A donor off centre in a square quantum well in a magnetic field

An electron between hard walls at z = 0 and 0.25 has H = ½(p + A)² − 1/r, with r measured from z = 0.03125 on the axis, and A = (−y, x), in effective atomic units. In the continuum, enclose E, the lowest level with L_z = 0, measured from 8π² + 1.

Bounds are rounded outwards (lower ones down, upper ones up), with the costs Δ rounded down, and θ and the lowest K up. Percentages come from the printed bounds, and the one after “at most” is rounded up.

With ρ the distance in the plane, 1/r ≤ 1/ρ, and dropping the diamagnetic term gives the two-dimensional level n = 1/2, E ≥ −2 − 1, the last term being B(L_z − 1)/2.

Subband n is sin(nπz/0.25). The next six subbands, 2, 3, 4, 5, 6 and 7, cost 3, 8, 15, 24, 35 and 48 times 8π² more than the lowest, or at least Δ = 236, 631, 1184, 1894, 2763 and 3789. Hydrogen's ground state and the diamagnetic inequality give ⟨1/r⟩ ≤ √(2⟨K⟩) for the whole kinetic energy K. The ratio of that bound to K's excess over the threshold falls as K grows. So in the higher subbands it is greatest at their lowest K, about 317, where it's √634/236 ≤ θ = 0.11. So 0.89Δ is left after the attraction. Let V(ρ) be the elements of 1/r from the lowest subband, with V₁ the diagonal one. Keeping that subband alone, the planar well of depth V₁ bounds E from above. Completing a square with each higher subband's remaining cost gives the deeper well W = V₁ + ΣV²/(0.89Δ), which bounds it from below. The table shows three of the V. Its W sums five, unrounded, and charges the rest of the variance to the sixth Δ.
ρ | 1/ρ | V₁ | V to 2 | V to 3 | V to 4 | variance of 1/r | W | 0.87/ρ + 0.22 + 0.5ρ²
0.01 | 100 | 15.7 | 11 | 7.7 | 5.3 | 230 | 16.4 | 87.2
0.02 | 50.0 | 13.7 | 7.8 | 4.2 | 2.3 | 86 | 14.0 | 43.7
0.03 | 33.3 | 12.4 | 5.9 | 2.5 | 1.1 | 43 | 12.5 | 29.2
0.05 | 20.0 | 10.4 | 3.7 | 0.98 | 0.24 | 15 | 10.5 | 17.6
0.09 | 11.1 | 7.84 | 1.7 | 0.11 | −0.0065 | 3.0 | 7.86 | 9.89
0.2 | 5.00 | 4.48 | 0.36 | −0.054 | 0.0066 | 0.13 | 4.48 | 4.59
0.3 | 3.33 | 3.16 | 0.13 | −0.028 | 0.0056 | 0.017 | 3.16 | 3.17
0.5 | 2.00 | 1.96 | 0.031 | −0.0080 | 0.0020 | 0.0010 | 1.96 | 2.09
0.8 | 1.25 | 1.24 | 0.0080 | −0.0022 | 5.9e-4 | 6.9e-5 | 1.24 | 1.63
1 | 1.00 | 0.995 | 0.0041 | −0.0011 | 3.1e-4 | 1.9e-5 | 0.995 | 1.59
The last column is proved to exceed W, so E ≥ −1 − 0.22 − 0.87²/(2·0.5²) ≥ −2.74. The mean squared separation along z is 0.0625·(43/192 − 0.5/π²) ≈ 0.01083, so far out V₁ ≈ 1/ρ − 0.00542/ρ³.

Fine staircases put V₁'s level between −2.07068 and −2.06793, so E ≤ −2.06793. All the V² add up to the variance of 1/r in the lowest subband, so W's sum can stop after a few terms, with the remainder charged to the next Δ:
terms | next Δ | lower | gap/binding | seconds
0 | 236 | −2.07469 | 0.33% | 0.5
1 | 631 | −2.07392 | 0.29% | 0.5
2 | 1184 | −2.07381 | 0.28% | 0.5
3 | 1894 | −2.07377 | 0.28% | 0.5
5 | 3789 | −2.07375 | 0.28% | 0.5
So one subband misses at most 0.29% of the binding energy, which is taken at the upper bound. The staircases' own error is 47% of the last gap.

The one-subband state has ⟨ρ⟩ ≈ 0.565 and ⟨V₁⟩ ≈ 2.57, and ⟨V²⟩/Δ is 0.58/236 ≈ 0.0025 for 2, 0.12/631 ≈ 1.9e-4 for 3, 0.048/1184 ≈ 4.1e-5 for 4, 0.017/1894 ≈ 9.0e-6 for 5 and 0.0047/2763 ≈ 1.7e-6 for 6 (uncertified).

Scaling the whole geometry, with each E measured from its own subband:
width | θ | lower | upper | gap/binding
0.075 | 0.032 | −2.49474 | −2.49272 | 0.081%
0.15 | 0.064 | −2.27899 | −2.27548 | 0.15%
0.2 | 0.086 | −2.16790 | −2.16330 | 0.21%
0.25 | 0.11 | −2.07375 | −2.06793 | 0.28%
0.3 | 0.13 | −1.99217 | −1.98505 | 0.36%